Which rows of the Q and G conditions a lower bound can do without

Example 1: fulminic acid with its C–N–O angle at 100°, in 6-31G

Fulminic acid (CHNO, SMILES C#[N+][O-]), with its C–N–O angle set to 100°. Its nuclei are fixed at these points, in Å:
C 0.033 −0.915 0
N −0.534 0.088 0
O 0.374 0.837 0
H 0.547 −1.822 0
We keep 16 electrons in 26 localized RHF/6-31G orbitals, and freeze 6 core electrons. Filled in Hartree–Fock: 1 = σ(C–N), 2 = πz(C–N), 3 = σ(C–H), 4 = sp(N), 5 = σ(N–O), 6 = s(O), 7 = pz(O), 8 = p(O). Empty: 9 = p(C), 10 = σ*(C–N), 11 = πz*(C–N–O), 12 = σ*(C–H), 13 = σ*(N–O). Outer (empty, and beyond the valence shells): 14–17 = s, px, py, pz on C; 18–21 = s, px, py, pz on N; 22–25 = s, px, py, pz on O; 26 = s on H.

H is the Hamiltonian in these orbitals, defined by its integrals rounded to doubles, and E₀ is its lowest singlet energy, in this finite basis and not the continuum. Energies are in millihartree, measured from the Hartree–Fock energy, rounded to −167.36966 hartree. Hartree–Fock means the solution that our iterations reach, which need not be the lowest. Bounds are proved, rounding errors included, and other numbers are only computed. The bounds are rounded outwards, and the windows between them come from the printed numbers, as do percentages. A solve can stop short of its optimum, usually by under 0.1 millihartree, so two solves of the same program can differ slightly.

A lower bound L comes from a semidefinite program that writes H − L as a sum of squares, plus terms that vanish at this electron number and spin. The P, Q and G conditions supply the squares O†O in which O is a sum of terms a_p a_q (P), of terms a†_p a†_q (Q), or of terms a†_p a_q and a constant (G). The T2′ condition supplies (C + u)†(C + u) + (C + v)(C + v)†, whose three-body parts cancel. Here C is a sum of cubic terms a†_p a_q a_r, and u and v are sums of single annihilators. We use the doublet part of T2′, in which C has spin ½ and is a sum of terms E_pq a_r, where E_pq = a†_p↑ a_q↑ + a†_p↓ a_q↓. The dual program minimizes the energy over one- and two-electron density matrices that give the vanishing terms a zero mean and no allowed square a negative one. No real state need have these relaxed density matrices. A square's mean is a quadratic form in its coefficients, so each condition says that this form's matrix has no negative eigenvalue. To write it, we normal-order the terms with respect to Hartree–Fock, and count distinct products of spin-orbital operators as orthonormal.

An upper bound comes from a trial state, for which we try two or more choices of orbitals and starting point, suggested by a rough solve with T2′, and keep the most promising. Apart from the bound, we compute the state's second-order perturbation correction, from a random sample of its terms if there are too many to sum.

A selected-CI trial state of about 1 million determinants in natural orbitals gives E₀ ≤ −334.4, and second-order perturbation theory would lower its energy by 5.8. P, Q and G give E₀ ≥ −453.2, so the window between the bounds is 118.8 wide.

We also impose T2′ on the 3968 index triples pqr with at least two indices occupied in the mean field, and keep it throughout this search. Then E₀ ≥ −408.7, a window of 74.3.

Each of P, Q and G splits into blocks by the spin of O, with a row for each of its orthonormal two-operator terms. The table describes an optimal certificate, apart from its T2′ squares. A block's weight is the sum of its squared coefficients, its rank counts the orthogonal squares that weigh over 1 millihartree, and its slack is the mean of its squares in the trial state. A spin multiplet of squares counts once in the rank, and in full in the weight. With T2′, the ranks can depend on how many squares our solver starts with, and need not be what the optimum requires.
block | rows | rank | weight | slack
singlet P | 351 | 167 | 13000 | 4.8
triplet P | 325 | 132 | 16000 | 2.8
singlet Q | 351 | 20 | 3200 | 5.1
triplet Q | 325 | 3 | 390 | 1.0
singlet G | 676 | 118 | 21000 | 31.0
triplet G | 676 | 50 | 5700 | 3.9

We now remove rows from Q and G, to make the program smaller. We sort the orbitals into classes: π = 2 (filled π); Π = 11 (empty π); f = 1, 3–8 (other filled); e = 9, 10, 12, 13 (other empty valence); o = 14–26 (outer). The rows π†o of G are the terms a†_p a_q with p in π and q in o, the rows π†o† of Q are the terms a†_p a†_q, and ∗ is any orbital. Each round tries several removals, solves each roughly to find its loss, and keeps the one that loses least per row. We then solve that one accurately, so its bound can differ a little from what the loss suggests. Before solving, we find the rows' weight in the present certificate, and their deletion cost: the mean that the squares would have at the relaxed density matrices, where they now vanish, if we just deleted those terms.

A round's candidates are all such sets of rows, each within one block, that hold over 3.5% of the rows left in Q and G, counting as one any that would remove the same pairs of orbitals from the same block. If we have more than eight to choose from, we try the four with the lowest value of (deletion cost + 0.01 × weight + 0.3)/rows^1.5, and four others at random. We leave out of the tables any whose solve doesn't converge. We stop after 11 rounds, or sooner if our losses reach half the window of P, Q and G, or if a round has fewer than four removals to compare.

Round 1, with 2028 rows of Q and G. We try 8 of the 32 candidates.
removal | rows | weight | deletion cost
(a) e†∗† from singlet Q | 98 | 77 | 20.3
(b) f†o† from triplet Q | 91 | 17 | 0.20
(c) f†∗† from triplet Q | 154 | 380 | 0.60
(d) o†o† from triplet Q | 78 | 0.0 | 0.02
(e) o†∗† from triplet Q | 247 | 18 | 0.24
(f) ∗†∗† from triplet Q | 325 | 390 | 0.00
(g) f†∗ from singlet G | 182 | 14000 | 239
(h) o†f from singlet G | 91 | 69 | 65.5
Losses (here and below, from the unrounded bounds), smallest first: (d) 0.02, (b) 0.07, (e) 0.13, (c) 0.26, (f) 0.26, (a) 13.4, (h) 79.2, (g) 1190.
We remove (d), which leaves E₀ ≥ −408.7, a window of 74.3.

Round 2, with 1950 rows of Q and G. We try 8 of the 31 candidates.
removal | rows | weight | deletion cost
(a) f†o† from singlet Q | 91 | 18 | 0.84
(b) o†∗† from singlet Q | 260 | 29 | 9.7
(c) f†o† from triplet Q | 91 | 17 | 0.19
(d) o†∗† from triplet Q | 169 | 17 | 0.22
(e) ∗†∗† from triplet Q | 247 | 380 | 0.00
(f) f†o from singlet G | 91 | 7500 | 51.1
(g) e†∗ from singlet G | 104 | 2500 | 133
(h) o†f from singlet G | 91 | 70 | 65.5
Losses, smallest first: (c) 0.08, (d) 0.10, (e) 0.25, (a) 1.1, (b) 8.0, (h) 79.2, (f) 175, (g) 947.
We remove (d), which leaves E₀ ≥ −408.8, a window of 74.4.

Round 3, with 1781 rows of Q and G. We try 8 of the 28 candidates.
removal | rows | weight | deletion cost
(a) f†o† from singlet Q | 91 | 18 | 0.84
(b) e†∗† from singlet Q | 98 | 78 | 20.3
(c) o†∗† from singlet Q | 260 | 29 | 9.6
(d) ∗†∗† from singlet Q | 351 | 3100 | 0.00
(e) f†∗† from triplet Q | 63 | 66 | 0.24
(f) ∗†∗† from triplet Q | 78 | 68 | 0.00
(g) f†∗ from triplet G | 182 | 4100 | 17.5
(h) o†∗ from triplet G | 338 | 520 | 6.1
Losses, smallest first: (f) 0.14, (e) 0.15, (a) 1.1, (h) 3.6, (g) 5.7, (c) 8.0, (b) 13.5, (d) 17.7.
We remove (f), which leaves E₀ ≥ −409.0, a window of 74.6.

Round 4, with 1703 rows of Q and G. We try 8 of the 26 candidates.
removal | rows | weight | deletion cost
(a) f†o† from singlet Q | 91 | 18 | 0.83
(b) f†∗† from singlet Q | 161 | 3000 | 24.8
(c) o†∗† from singlet Q | 260 | 28 | 9.5
(d) o†f from singlet G | 91 | 69 | 65.2
(e) o†o from triplet G | 169 | 470 | 0.88
(f) o†∗ from triplet G | 338 | 520 | 6.1
(g) ∗†f from triplet G | 182 | 250 | 14.2
(h) ∗†e from triplet G | 104 | 1200 | 9.9
Losses, smallest first: (e) 0.78, (a) 1.1, (f) 3.6, (g) 4.2, (h) 5.1, (c) 7.9, (b) 17.4, (d) 79.0.
We remove (e), which leaves E₀ ≥ −409.7, a window of 75.3.

Round 5, with 1534 rows of Q and G. We try 8 of the 25 candidates.
removal | rows | weight | deletion cost
(a) f†o† from singlet Q | 91 | 18 | 0.83
(b) o†∗† from singlet Q | 260 | 29 | 9.5
(c) ∗†∗† from singlet Q | 351 | 3100 | 0.00
(d) o†o from singlet G | 169 | 2500 | 19.2
(e) ∗†∗ from singlet G | 676 | 21000 | 8.6
(f) e†∗ from triplet G | 104 | 490 | 12.4
(g) o†∗ from triplet G | 169 | 35 | 5.8
(h) ∗†∗ from triplet G | 507 | 4900 | 0.00
Losses, smallest first: (a) 1.1, (g) 2.8, (f) 4.7, (h) 5.4, (b) 8.0, (c) 17.8, (d) 491, (e) 2880.
We remove (h), which leaves E₀ ≥ −415.1, a window of 80.7.

Round 6, with 1027 rows of Q and G. We try 8 of the 20 candidates.
removal | rows | weight | deletion cost
(a) f†o† from singlet Q | 91 | 20 | 0.89
(b) o†o† from singlet Q | 91 | 5.5 | 5.5
(c) o†∗† from singlet Q | 260 | 30 | 9.9
(d) ∗†∗† from singlet Q | 351 | 3200 | 0.00
(e) f†∗ from singlet G | 182 | 15000 | 242
(f) o†o from singlet G | 169 | 2300 | 18.9
(g) o†∗ from singlet G | 338 | 2600 | 112
(h) ∗†f from singlet G | 182 | 2800 | 237
Losses, smallest first: (a) 1.2, (b) 5.4, (c) 8.6, (d) 19.4, (f) 576, (h) 949, (g) 1100, (e) 1500.
We remove (a), which leaves E₀ ≥ −416.3, a window of 81.9.

Round 7, with 936 rows of Q and G. We try 8 of the 19 candidates.
removal | rows | weight | deletion cost
(a) f†∗† from singlet Q | 70 | 2900 | 25.2
(b) e†o† from singlet Q | 52 | 2.8 | 2.4
(c) e†∗† from singlet Q | 98 | 88 | 20.4
(d) o†o† from singlet Q | 91 | 5.2 | 5.1
(e) o†∗† from singlet Q | 169 | 11 | 8.6
(f) ∗†∗† from singlet Q | 260 | 3000 | 0.00
(g) f†f from singlet G | 49 | 2600 | 73.8
(h) ∗†o from singlet G | 338 | 13000 | 89.3
Losses, smallest first: (b) 2.5, (d) 5.0, (e) 7.4, (c) 13.9, (a) 18.1, (f) 18.3, (g) 531, (h) 1270.
We remove (e), which leaves E₀ ≥ −423.7, a window of 89.3.

Round 8, with 767 rows of Q and G. We try 8 of the 20 candidates.
removal | rows | weight | deletion cost
(a) f†e† from singlet Q | 28 | 34 | 2.2
(b) e†∗† from singlet Q | 46 | 49 | 12.7
(c) ∗†∗† from singlet Q | 91 | 1400 | 0.00
(d) e†o from singlet G | 52 | 1400 | 5.9
(e) o†o from singlet G | 169 | 2400 | 20.8
(f) ∗†f from singlet G | 182 | 3000 | 244
(g) ∗†o from singlet G | 338 | 14000 | 92.7
(h) ∗†∗ from singlet G | 676 | 23000 | 8.7
Losses, smallest first: (a) 1.4, (b) 8.2, (c) 10.9, (d) 43.1, (e) 608, (f) 979, (g) 1270, (h) 3610.
We remove (a), which leaves E₀ ≥ −425.1, a window of 90.7.

Round 9, with 739 rows of Q and G. We try 8 of the 22 candidates.
removal | rows | weight | deletion cost
(a) f†f† from singlet Q | 28 | 880 | 10.9
(b) ∗†∗† from singlet Q | 63 | 1100 | 0.00
(c) o†e from singlet G | 52 | 200 | 12.9
(d) o†o from singlet G | 169 | 2400 | 20.8
(e) o†∗ from singlet G | 338 | 2700 | 116
(f) ∗†π from singlet G | 26 | 460 | 57.2
(g) ∗†o from singlet G | 338 | 14000 | 92.7
(h) ∗†∗ from singlet G | 676 | 23000 | 8.6
Losses, smallest first: (a) 9.2, (b) 9.5, (c) 45.2, (f) 73.7, (d) 608, (e) 1220, (g) 1270, (h) 3750.
We remove (b), which leaves E₀ ≥ −434.5, a window of 100.1.

Round 10, with 676 rows of Q and G. We try 8 of the 19 candidates.
removal | rows | weight | deletion cost
(a) f†∗ from singlet G | 182 | 17000 | 257
(b) o†f from singlet G | 91 | 70 | 65.0
(c) o†e from singlet G | 52 | 180 | 12.3
(d) o†o from singlet G | 169 | 2300 | 19.6
(e) o†∗ from singlet G | 338 | 2600 | 114
(f) ∗†f from singlet G | 182 | 3000 | 248
(g) ∗†e from singlet G | 104 | 4700 | 111
(h) ∗†∗ from singlet G | 676 | 24000 | 8.4
Losses, smallest first: (c) 43.1, (b) 85.9, (d) 599, (f) 990, (e) 1210, (a) 1580, (g) 1610, (h) 3840.
We remove (c), which leaves E₀ ≥ −477.6, a window of 143.2.

In all, removing 69% of the rows of Q and G has taken the window from 74.3 to 143.2.

Example 2: the molecule C₂H₄N₂ (SMILES CN=C=N) with its C1–N2 bond stretched to 2.25 Å, in the valence orbitals of 6-31G

The definitions and methods carry over from above, with every symbol now referring to this example.

The molecule C₂H₄N₂ (SMILES CN=C=N, with its heavy atoms numbered from the left), with its C1–N2 bond stretched from 1.42 to 2.25 Å. Its nuclei are fixed at these points, in Å:
C1 −0.021 −0.396 −2.285
N2 0.024 0.491 −0.217
C3 −0.052 0.13 0.924
N4 0.128 −0.036 2.108
H5 0.965 −0.789 −2.546
H6 −0.756 −1.201 −2.376
H7 −0.275 0.403 −2.982
H8 −0.562 0.001 2.831
We keep 22 electrons in 20 localized RHF/6-31G valence orbitals, freeze 8 core electrons and leave out everything beyond the span of the intrinsic atomic orbitals (built on a minimal ANO-RCC basis). Filled in Hartree–Fock: 1 = σ(C1–N2–C3), 2 = σ(C1–H5), 3 = σ(C1–H6), 4 = σ(C1–H7), 5 = sp(N2), 6 = σ(N2–C3), 7 = π(N2–C3), 8 = σ(C3–N4), 9 = π(C3–N4), 10 = sp(N4), 11 = σ(N4–H8). Empty: 12 = σ*(C1–N2), 13 = σ*(C1–H5), 14 = σ*(C1–H6), 15 = σ*(C1–H7), 16 = σ*(N2–C3), 17 = π*(N2–C3–N4), 18 = π*′(N2–C3–N4), 19 = σ*(C3–N4), 20 = σ*(N4–H8).

Energies are in millihartree, measured from the Hartree–Fock energy, rounded to −186.69225 hartree.

A selected-CI trial state of about 2 million determinants in localized orbitals gives E₀ ≤ −296.1, and second-order perturbation theory would lower its energy by 0.48. P, Q and G give E₀ ≥ −391.8, so the window between the bounds is 95.7 wide.

We also impose T2′ on the 2420 index triples pqr with both annihilators occupied in the mean field, and keep it throughout this search. Then E₀ ≥ −353.9, a window of 57.8.

The table describes an optimal certificate, apart from its T2′ squares.
block | rows | rank | weight | slack
singlet P | 210 | 25 | 1000 | 3.1
triplet P | 190 | 5 | 130 | 0.1
singlet Q | 210 | 31 | 3100 | 6.2
triplet Q | 190 | 20 | 3500 | 5.7
singlet G | 400 | 75 | 15000 | 27.5
triplet G | 400 | 37 | 2700 | 4.8

We now remove rows from Q and G, to make the program smaller. We sort the orbitals into classes: n = 5, 10 (filled, on one atom); f = 1–4, 6–9, 11 (other filled); e = 12–20 (empty). The rows n†e of G are the terms a†_p a_q with p in n and q in e, the rows n†e† of Q are the terms a†_p a†_q, and ∗ is any orbital.

Round 1, with 1200 rows of Q and G. We try 8 of the 28 candidates.
removal | rows | weight | deletion cost
(a) f†∗† from singlet Q | 144 | 2400 | 25.9
(b) ∗†∗† from singlet Q | 210 | 3100 | 0.00
(c) e†∗† from triplet Q | 135 | 3200 | 0.62
(d) ∗†f from singlet G | 180 | 4100 | 230
(e) f†f from triplet G | 81 | 320 | 1.8
(f) ∗†f from triplet G | 180 | 370 | 14.6
(g) ∗†e from triplet G | 180 | 2300 | 15.2
(h) ∗†∗ from triplet G | 400 | 2700 | 0.00
Losses (here and below, from the unrounded bounds), smallest first: (e) 1.7, (c) 6.6, (f) 7.2, (g) 11.9, (h) 11.9, (a) 27.4, (b) 30.9, (d) 4460.
We remove (e), which leaves E₀ ≥ −355.5, a window of 59.4.

Round 2, with 1119 rows of Q and G. We try 8 of the 31 candidates.
removal | rows | weight | deletion cost
(a) e†e† from singlet Q | 45 | 32 | 28.5
(b) ∗†∗† from singlet Q | 210 | 3100 | 0.00
(c) f†∗† from triplet Q | 135 | 3500 | 6.9
(d) e†f from singlet G | 81 | 150 | 146
(e) ∗†∗ from singlet G | 400 | 14000 | 8.4
(f) e†∗ from triplet G | 180 | 500 | 18.9
(g) ∗†n from triplet G | 40 | 49 | 0.72
(h) ∗†∗ from triplet G | 319 | 2500 | 0.00
Losses, smallest first: (g) 0.73, (c) 9.1, (f) 9.5, (h) 10.2, (a) 21.4, (b) 31.6, (d) 281, (e) 8210.
We remove (g), which leaves E₀ ≥ −356.3, a window of 60.2.

Round 3, with 1079 rows of Q and G. We try 8 of the 29 candidates.
removal | rows | weight | deletion cost
(a) n†∗† from singlet Q | 39 | 1100 | 6.9
(b) ∗†∗† from singlet Q | 210 | 3200 | 0.00
(c) ∗†n from singlet G | 40 | 500 | 31.2
(d) ∗†∗ from singlet G | 400 | 14000 | 8.5
(e) e†f from triplet G | 81 | 14 | 13.3
(f) e†e from triplet G | 81 | 450 | 3.0
(g) e†∗ from triplet G | 162 | 460 | 17.4
(h) ∗†∗ from triplet G | 279 | 2200 | 0.00
Losses, smallest first: (e) 4.9, (f) 7.0, (g) 8.8, (h) 9.4, (a) 21.1, (b) 32.9, (c) 213, (d) 8230.
We remove (h), which leaves E₀ ≥ −365.7, a window of 69.6.

Round 4, with 800 rows of Q and G. We try 8 of the 25 candidates.
removal | rows | weight | deletion cost
(a) f†e† from singlet Q | 81 | 460 | 5.9
(b) e†e† from singlet Q | 45 | 41 | 36.3
(c) e†∗† from singlet Q | 144 | 690 | 39.4
(d) ∗†∗† from singlet Q | 210 | 3800 | 0.00
(e) e†e† from triplet Q | 36 | 1.5 | 1.3
(f) e†∗† from triplet Q | 135 | 4200 | 1.2
(g) f†e from singlet G | 81 | 5300 | 171
(h) ∗†∗ from singlet G | 400 | 13000 | 9.0
Losses, smallest first: (e) 1.2, (f) 12.0, (a) 16.5, (b) 29.7, (c) 42.9, (d) 43.8, (g) 839, (h) 8890.
We remove (e), which leaves E₀ ≥ −366.9, a window of 70.8.

Round 5, with 764 rows of Q and G. We try 8 of the 24 candidates.
removal | rows | weight | deletion cost
(a) f†f† from singlet Q | 45 | 2200 | 29.4
(b) f†e† from singlet Q | 81 | 500 | 6.2
(c) e†e† from singlet Q | 45 | 41 | 36.5
(d) e†∗† from singlet Q | 144 | 730 | 39.5
(e) ∗†∗† from singlet Q | 210 | 3900 | 0.00
(f) f†f† from triplet Q | 36 | 340 | 0.72
(g) ∗†e from singlet G | 180 | 9100 | 231
(h) ∗†∗ from singlet G | 400 | 13000 | 9.4
Losses, smallest first: (f) 1.9, (b) 16.4, (c) 29.5, (a) 33.8, (d) 42.9, (e) 43.8, (g) 9220, (h) 9220.
We remove (f), which leaves E₀ ≥ −368.8, a window of 72.7.

Round 6, with 728 rows of Q and G. We try 8 of the 23 candidates.
removal | rows | weight | deletion cost
(a) f†e† from singlet Q | 81 | 590 | 6.8
(b) ∗†∗† from singlet Q | 210 | 4100 | 0.00
(c) n†∗† from triplet Q | 37 | 420 | 6.5
(d) f†e† from triplet Q | 81 | 3100 | 6.5
(e) f†∗† from triplet Q | 99 | 3200 | 6.4
(f) ∗†∗† from triplet Q | 118 | 3500 | 0.00
(g) e†e from singlet G | 81 | 3200 | 95.6
(h) ∗†∗ from singlet G | 400 | 13000 | 9.5
Losses, smallest first: (c) 4.7, (d) 8.9, (f) 9.0, (e) 9.0, (a) 17.2, (b) 45.9, (g) 9150, (h) 9370.
We remove (f), which leaves E₀ ≥ −377.7, a window of 81.6.

Round 7, with 610 rows of Q and G. We try 8 of the 18 candidates.
removal | rows | weight | deletion cost
(a) f†e† from singlet Q | 81 | 870 | 7.9
(b) e†e† from singlet Q | 45 | 53 | 46.4
(c) e†∗† from singlet Q | 144 | 1100 | 49.0
(d) ∗†∗† from singlet Q | 210 | 5100 | 0.00
(e) n†∗ from singlet G | 40 | 1300 | 33.9
(f) e†∗ from singlet G | 180 | 3500 | 262
(g) ∗†e from singlet G | 180 | 8400 | 239
(h) ∗†∗ from singlet G | 400 | 14000 | 9.5
Losses, smallest first: (a) 18.7, (b) 36.1, (c) 51.4, (d) 51.4, (e) 637, (f) 11100, (g) 11100, (h) 11100.
We remove (a), which leaves E₀ ≥ −396.4, a window of 100.3.

Round 8, with 529 rows of Q and G. We try 8 of the 17 candidates.
removal | rows | weight | deletion cost
(a) n†∗† from singlet Q | 39 | 860 | 5.3
(b) f†∗† from singlet Q | 63 | 2800 | 33.6
(c) e†∗† from singlet Q | 63 | 130 | 40.4
(d) ∗†∗† from singlet Q | 129 | 3300 | 0.00
(e) f†∗ from singlet G | 180 | 9700 | 248
(f) ∗†n from singlet G | 40 | 840 | 40.7
(g) ∗†f from singlet G | 180 | 5000 | 220
(h) ∗†∗ from singlet G | 400 | 15000 | 10.7
Losses, smallest first: (a) 18.5, (b) 28.9, (d) 32.6, (c) 32.6, (f) 508, (g) 7830, (e) 8780, (h) 14300.
We remove (d), which leaves E₀ ≥ −429.0, a window of 132.9.

In all, removing 67% of the rows of Q and G has taken the window from 57.8 to 132.9.

Example 3: AsO⁺ at 1.49 Å (singlet), in 6-31G

The definitions and methods carry over from above, with every symbol now referring to this example.

AsO⁺, with its nuclei 1.49 Å apart along z. We keep 10 electrons in 21 localized RHF/6-31G orbitals, and freeze 30 core electrons. Filled in Hartree–Fock: 1 = s(As), 2 = σ(As–O), 3 = πx(As–O), 4 = πy(As–O), 5 = sp(O). Empty: 6 = σ*(As–O), 7 = πx*(As–O), 8 = πy*(As–O). Outer (empty, and beyond the valence shells): 9–17 = s, px, py, pz, dxy, dyz, dz², dxz, dx²−y² on As; 18–21 = s, px, py, pz on O.

Energies are in millihartree, measured from the Hartree–Fock energy, rounded to −2308.30013 hartree.

A selected-CI trial state of about 500,000 determinants in natural orbitals gives E₀ ≤ −219.5, and second-order perturbation theory would lower its energy by 0.04. P, Q and G give E₀ ≥ −255.3, so the window between the bounds is 35.8 wide.

We also impose T2′ on the 525 index triples pqr with both annihilators occupied in the mean field, and keep it throughout this search. Then E₀ ≥ −245.1, a window of 25.6.

The table describes an optimal certificate, apart from its T2′ squares.
block | rows | rank | weight | slack
singlet P | 231 | 135 | 30000 | 2.0
triplet P | 210 | 111 | 58000 | 2.2
singlet Q | 231 | 12 | 1200 | 1.8
triplet Q | 210 | 1 | 300 | 0.5
singlet G | 441 | 73 | 20000 | 9.9
triplet G | 441 | 45 | 12000 | 3.1

We now remove rows from Q and G, to make the program smaller. We sort the orbitals into classes: π = 3, 4 (filled π); Π = 7, 8 (empty π); f = 1, 2, 5 (other filled); e = 6, 9–21 (other empty). The rows π†e of G are the terms a†_p a_q with p in π and q in e, the rows π†e† of Q are the terms a†_p a†_q, and ∗ is any orbital.

Round 1, with 1323 rows of Q and G. We try 8 of the 20 candidates.
removal | rows | weight | deletion cost
(a) e†∗† from singlet Q | 203 | 31 | 7.3
(b) e†e† from triplet Q | 91 | 0.0 | 0.01
(c) e†∗† from triplet Q | 189 | 230 | 0.28
(d) ∗†∗† from triplet Q | 210 | 300 | 0.00
(e) f†∗ from singlet G | 63 | 8900 | 49.3
(f) e†e from singlet G | 196 | 4200 | 12.4
(g) ∗†∗ from singlet G | 441 | 20000 | 3.3
(h) e†∗ from triplet G | 294 | 1800 | 5.2
Losses (here and below, from the unrounded bounds), smallest first: (b) 0.01, (c) 0.28, (d) 0.28, (h) 3.3, (a) 6.2, (f) 116, (e) 350, (g) 933.
We remove (b), which leaves E₀ ≥ −245.2, a window of 25.7.

Round 2, with 1232 rows of Q and G. We try 8 of the 19 candidates.
removal | rows | weight | deletion cost
(a) e†∗† from singlet Q | 203 | 31 | 7.3
(b) ∗†∗† from singlet Q | 231 | 1200 | 0.00
(c) f†∗† from triplet Q | 57 | 240 | 0.18
(d) e†∗† from triplet Q | 98 | 230 | 0.27
(e) ∗†∗† from triplet Q | 119 | 290 | 0.00
(f) ∗†e from singlet G | 294 | 18000 | 74.1
(g) e†∗ from triplet G | 294 | 1800 | 5.2
(h) ∗†f from triplet G | 63 | 490 | 3.9
Losses, smallest first: (e) 0.27, (c) 0.27, (d) 0.27, (h) 2.4, (g) 3.3, (a) 6.2, (b) 13.7, (f) 638.
We remove (e), which leaves E₀ ≥ −245.4, a window of 25.9.

Round 3, with 1113 rows of Q and G. We try 8 of the 31 candidates.
removal | rows | weight | deletion cost
(a) Π†∗† from singlet Q | 41 | 71 | 15.3
(b) f†e† from singlet Q | 42 | 22 | 0.37
(c) e†e† from singlet Q | 105 | 4.3 | 4.2
(d) e†∗† from singlet Q | 203 | 33 | 7.4
(e) ∗†∗† from singlet Q | 231 | 1200 | 0.00
(f) π†∗ from singlet G | 42 | 4900 | 70.8
(g) f†e from triplet G | 42 | 6600 | 3.3
(h) ∗†f from triplet G | 63 | 520 | 4.2
Losses, smallest first: (b) 0.66, (g) 2.0, (h) 2.6, (c) 3.9, (d) 6.2, (a) 12.4, (e) 13.7, (f) 334.
We remove (b), which leaves E₀ ≥ −246.1, a window of 26.6.

Round 4, with 1071 rows of Q and G. We try 8 of the 29 candidates.
removal | rows | weight | deletion cost
(a) e†e† from singlet Q | 105 | 4.0 | 3.9
(b) e†∗† from singlet Q | 161 | 10 | 6.8
(c) ∗†∗† from singlet Q | 189 | 1200 | 0.00
(d) ∗†π from singlet G | 42 | 890 | 107
(e) ∗†∗ from singlet G | 441 | 21000 | 3.4
(f) Π†∗ from triplet G | 42 | 670 | 3.7
(g) f†∗ from triplet G | 63 | 7400 | 5.4
(h) e†∗ from triplet G | 294 | 1900 | 5.7
Losses, smallest first: (f) 1.7, (h) 3.7, (a) 3.7, (g) 4.0, (b) 5.6, (c) 13.0, (d) 197, (e) 998.
We remove (h), which leaves E₀ ≥ −249.8, a window of 30.3.

Round 5, with 777 rows of Q and G. We try 8 of the 31 candidates.
removal | rows | weight | deletion cost
(a) π†e† from singlet Q | 28 | 3.1 | 0.15
(b) e†e† from singlet Q | 105 | 4.9 | 4.8
(c) e†∗† from singlet Q | 161 | 12 | 8.4
(d) ∗†∗† from singlet Q | 189 | 1400 | 0.00
(e) π†e from singlet G | 28 | 3600 | 10.8
(f) f†∗ from singlet G | 63 | 8500 | 47.7
(g) ∗†∗ from singlet G | 441 | 19000 | 3.3
(h) f†e from triplet G | 42 | 1400 | 0.47
Losses, smallest first: (a) 0.20, (h) 0.50, (b) 4.4, (c) 6.4, (d) 15.1, (e) 75.6, (f) 461, (g) 1300.
We remove (a), which leaves E₀ ≥ −250.0, a window of 30.5.

Round 6, with 749 rows of Q and G. We try 8 of the 29 candidates.
removal | rows | weight | deletion cost
(a) e†e† from singlet Q | 105 | 4.8 | 4.7
(b) e†∗† from singlet Q | 133 | 8.5 | 8.1
(c) ∗†∗† from singlet Q | 161 | 1300 | 0.00
(d) f†∗ from singlet G | 63 | 8600 | 47.8
(e) e†e from singlet G | 196 | 4300 | 11.5
(f) e†∗ from singlet G | 294 | 4500 | 79.8
(g) Π†∗ from triplet G | 42 | 340 | 1.6
(h) ∗†∗ from triplet G | 147 | 3200 | 0.00
Losses, smallest first: (g) 0.75, (h) 1.0, (a) 4.3, (b) 6.2, (c) 14.9, (e) 316, (d) 483, (f) 781.
We remove (h), which leaves E₀ ≥ −251.0, a window of 31.5.

Round 7, with 602 rows of Q and G. We try 8 of the 21 candidates.
removal | rows | weight | deletion cost
(a) e†e† from singlet Q | 105 | 5.1 | 4.9
(b) e†∗† from singlet Q | 133 | 9.2 | 8.8
(c) ∗†∗† from singlet Q | 161 | 1500 | 0.00
(d) π†e from singlet G | 28 | 3300 | 10.6
(e) f†e from singlet G | 42 | 6100 | 27.8
(f) f†∗ from singlet G | 63 | 8200 | 48.1
(g) e†e from singlet G | 196 | 4100 | 11.4
(h) ∗†Π from singlet G | 42 | 1200 | 52.1
Losses, smallest first: (a) 4.7, (b) 6.9, (c) 17.2, (d) 82.2, (e) 286, (h) 393, (g) 461, (f) 814.
We remove (a), which leaves E₀ ≥ −255.7, a window of 36.2.

Round 8, with 497 rows of Q and G. We try 8 of the 20 candidates.
removal | rows | weight | deletion cost
(a) Π†e† from singlet Q | 28 | 2.6 | 2.4
(b) Π†∗† from singlet Q | 41 | 65 | 14.0
(c) f†∗† from singlet Q | 18 | 660 | 7.0
(d) ∗†∗† from singlet Q | 56 | 850 | 0.00
(e) f†∗ from singlet G | 63 | 8800 | 49.7
(f) e†Π from singlet G | 28 | 120 | 7.1
(g) e†e from singlet G | 196 | 4300 | 12.1
(h) ∗†∗ from singlet G | 441 | 19000 | 3.3
Losses, smallest first: (a) 2.2, (b) 12.0, (c) 12.4, (d) 12.5, (f) 25.9, (g) 472, (e) 835, (h) 1630.
We remove (a), which leaves E₀ ≥ −257.8, a window of 38.3.

Round 9, with 469 rows of Q and G. We try 8 of the 18 candidates.
removal | rows | weight | deletion cost
(a) ∗†∗† from singlet Q | 28 | 600 | 0.00
(b) Π†e from singlet G | 28 | 2300 | 5.2
(c) Π†∗ from singlet G | 42 | 2500 | 86.7
(d) e†Π from singlet G | 28 | 120 | 7.5
(e) e†e from singlet G | 196 | 4400 | 12.0
(f) e†∗ from singlet G | 294 | 4600 | 80.8
(g) ∗†e from singlet G | 294 | 17000 | 68.4
(h) ∗†∗ from singlet G | 441 | 20000 | 3.5
Losses, smallest first: (a) 10.3, (d) 26.4, (b) 41.6, (c) 347, (e) 471, (f) 947, (g) 1100, (h) 1630.
We remove (a), which leaves E₀ ≥ −268.1, a window of 48.6.

In all, removing 67% of the rows of Q and G has taken the window from 25.6 to 48.6.